Testing second-order perturbation theory for a sextic potential on the line

(a) A particle on the line has H = −d²/dx² + V with V = x⁶/8 − x⁴/5 + x² (ħ²/2m = 1). E₀ is its lowest energy. Let C be the energy through second order in P = x⁶/8 − x⁴/5. First order is too high and the second-order term is negative, which suggests E₀ ≥ C. Prove or refute this.
(b) E₀ is its lowest energy among odd states. The rest is as in (a).

Bounds are rounded outwards (lower ones down, upper ones up), and in the proof C is rounded towards E₀. Gaps and percentages come from the rounded numbers as printed.

(a) The ground state has no node, so work among even states. By symmetry all formulas are written for x > 0.

Without P the state is φ = e^(−x²/2), at energy 1. Averaging over the normalized φ², ⟨xⁿ⁺²⟩/⟨xⁿ⟩ = (n + 1)/2, so ⟨x²⟩ = 1/2, ⟨x⁴⟩ = 3/4, ⟨x⁶⟩ = 15/8, ⟨x⁸⟩ = 105/16, ⟨x¹⁰⟩ = 945/32 and ⟨x¹²⟩ = 10395/64. Then the first order is ⟨x⁶/8 − x⁴/5⟩ = 15/64 − 3/20 = 27/320. The correction gφ solves −g″ + 2xg′ = −x⁶/8 + x⁴/5 + 27/320, and matching powers gives g = −x⁶/96 − 9x⁴/640 − 27x²/640. The second order is
  ⟨g(P − 27/320)⟩ = ⟨−x¹²/768 + x¹⁰/3072 − 63x⁸/25600 + 477x⁶/51200 + 243x⁴/204800 + 729x²/204800⟩ = −3465/16384 + 315/32768 − 1323/81920 + 1431/81920 + 729/819200 + 729/409600 = −40527/204800
so C = 1 + 27/320 − 40527/204800 < 0.8865.

For real W(x), integrating ‖ψ′ + Wψ‖² by parts gives H = A†A + U, with A = d/dx + W and U = V + W′ − W² (W(0) = 0 leaves no boundary term). As A†A ≥ 0, E₀ ≥ inf U, and a number lies under U if the difference can be written with no negative term. With W = ax, U = x⁶/8 − x⁴/5 + (1 − a²)x² + a, and inf U is largest near a = 0.959. For W = 15x/16,
  W′ = 15/16 and W² = 225x²/256
  U = x⁶/8 − x⁴/5 + 31x²/256 + 15/16
  U − 15/16 = x⁶/8 − x⁴/5 + 31x²/256 = (1/8)x²(x² − 4/5)² + 263x²/6400 ≥ 0
so E₀ ≥ 15/16 = 0.9375. That exceeds C, so the claim is true here.

Upper bound. The mean energy of any trial state is at least E₀. The state ψ = e^(−ax²/2) has ⟨xⁿ⁺²⟩/⟨xⁿ⟩ = (n + 1)/(2a), and kinetic energy a/2. So ⟨H⟩ = a/2 + 15/(64a³) − 3/(20a²) + 1/(2a), which has a minimum near a = 1.21, and a = 5/4 gives E₀ ≤ 5/8 + 3/25 − 12/125 + 2/5 = 1049/1000 = 1.049.

A more flexible state does better. Take ψ = (1 + 5x²/12)φ with φ = e^(−7x²/8), so that ψ′/φ = −35x³/48 − 11x/12. Averaging over the normalized φ², ⟨xⁿ⁺²⟩/⟨xⁿ⟩ = 2(n + 1)/7, so ⟨x²⟩ = 2/7, ⟨x⁴⟩ = 12/49, ⟨x⁶⟩ = 120/343, ⟨x⁸⟩ = 240/343 and ⟨x¹⁰⟩ = 4320/2401. Then
  norm = ⟨25x⁴/144 + 5x²/6 + 1⟩ = 25/588 + 5/21 + 1 = 251/196
  kinetic = ⟨1225x⁶/2304 + 385x⁴/288 + 121x²/144⟩ = 125/672 + 55/168 + 121/504 = 217/288
  potential = ⟨25x¹⁰/1152 + 5x⁸/72 + 19x⁶/144 + 19x⁴/30 + x²⟩ = 375/9604 + 50/1029 + 95/2058 + 38/245 + 2/7 = 27593/48020
and E₀ ≤ (217/288 + 27593/48020)/(251/196) < 1.0371.

So 0.9375 ≤ E₀ ≤ 1.0371, a gap of 9.6% of the zero-point energy. Numerically (uncertified) E₀ ≈ 1.03446. On the same scale the lower bound misses it by 9.4%, and the upper bounds 1.0490 and 1.0371 by 1.4% and 0.26%. C ≈ 0.88649 lies below the numerical E₀ by 14% of that scale.

(b) Writing ψ = xf(|x|) makes f a radial function in 3 dimensions, with ∇²f = f″ + 2f′/x and weight x². Below, x stands for |x|.

Without P the state is φ = e^(−x²/2), at energy 3. Averaging over the normalized φ², ⟨xⁿ⁺²⟩/⟨xⁿ⟩ = (n + 3)/2, so ⟨x²⟩ = 3/2, ⟨x⁴⟩ = 15/4, ⟨x⁶⟩ = 105/8, ⟨x⁸⟩ = 945/16, ⟨x¹⁰⟩ = 10395/32 and ⟨x¹²⟩ = 135135/64. Then the first order is ⟨x⁶/8 − x⁴/5⟩ = 105/64 − 3/4 = 57/64. The correction gφ solves −∇²g + 2xg′ = −x⁶/8 + x⁴/5 + 57/64, and matching powers gives g = −x⁶/96 − 19x⁴/640 − 19x²/128. The second order is
  ⟨g(P − 57/64)⟩ = ⟨−x¹²/768 − 5x¹⁰/3072 − 323x⁸/25600 + 399x⁶/10240 + 1083x⁴/40960 + 1083x²/8192⟩ = −45045/16384 − 17325/32768 − 61047/81920 + 8379/16384 + 3249/32768 + 3249/16384 = −131661/40960
so C = 3 + 57/64 − 131661/40960 = 27699/40960 < 0.677.

For real W(x), integrating ‖f′ + Wf‖² by parts gives H = A†A + U, with A = d/dx + W and U = V + div W − W², where div W = W′ + 2W/x (it is enough to treat f that vanish near x = 0). With W = ax, U = x⁶/8 − x⁴/5 + (1 − a²)x² + 3a, and inf U is largest near a = 1.08. For W = x,
  div W = 3 and W² = x²
  U = x⁶/8 − x⁴/5 + 3
  U − 23/8 = x⁶/8 − x⁴/5 + 1/8 = (x² − 1)²(x²/8 + 3/64) + (1/320)(x² − 5)² ≥ 0
so E₀ ≥ 23/8 = 2.875. That exceeds C, so the claim is true here.

Upper bound. The state f = e^(−ax²/2) has ⟨xⁿ⁺²⟩/⟨xⁿ⟩ = (n + 3)/(2a), and kinetic energy 3a/2. So ⟨H⟩ = 3a/2 + 105/(64a³) − 3/(4a²) + 3/(2a), which has a minimum near a = 1.40, and a = 3/2 gives E₀ ≤ 9/4 + 35/72 − 1/3 + 1 = 245/72 < 3.403.

A more flexible state does better. Take f = (1 + x²/2)φ with φ = e^(−15x²/16), so that f′/φ = −15x³/16 − 7x/8. Averaging over the normalized φ², ⟨xⁿ⁺²⟩/⟨xⁿ⟩ = 4(n + 3)/15, so ⟨x²⟩ = 4/5, ⟨x⁴⟩ = 16/15, ⟨x⁶⟩ = 448/225, ⟨x⁸⟩ = 1792/375 and ⟨x¹⁰⟩ = 78848/5625. Then
  norm = ⟨x⁴/4 + x² + 1⟩ = 4/15 + 4/5 + 1 = 31/15
  kinetic = ⟨225x⁶/256 + 105x⁴/64 + 49x²/64⟩ = 7/4 + 7/4 + 49/80 = 329/80
  potential = ⟨x¹⁰/32 + 3x⁸/40 + 7x⁶/40 + 4x⁴/5 + x²⟩ = 2464/5625 + 224/625 + 392/1125 + 64/75 + 4/5 = 3148/1125
and E₀ ≤ (329/80 + 3148/1125)/(31/15) < 3.344.

So 2.875 ≤ E₀ ≤ 3.344, a gap of 14% of the height above the bottom of the well. Numerically (uncertified) E₀ ≈ 3.3302. On the same scale the lower bound misses it by 14%, and the upper bounds 3.403 and 3.344 by 2.2% and 0.41%. C ≈ 0.6762 lies below the numerical E₀ by 80% of that scale.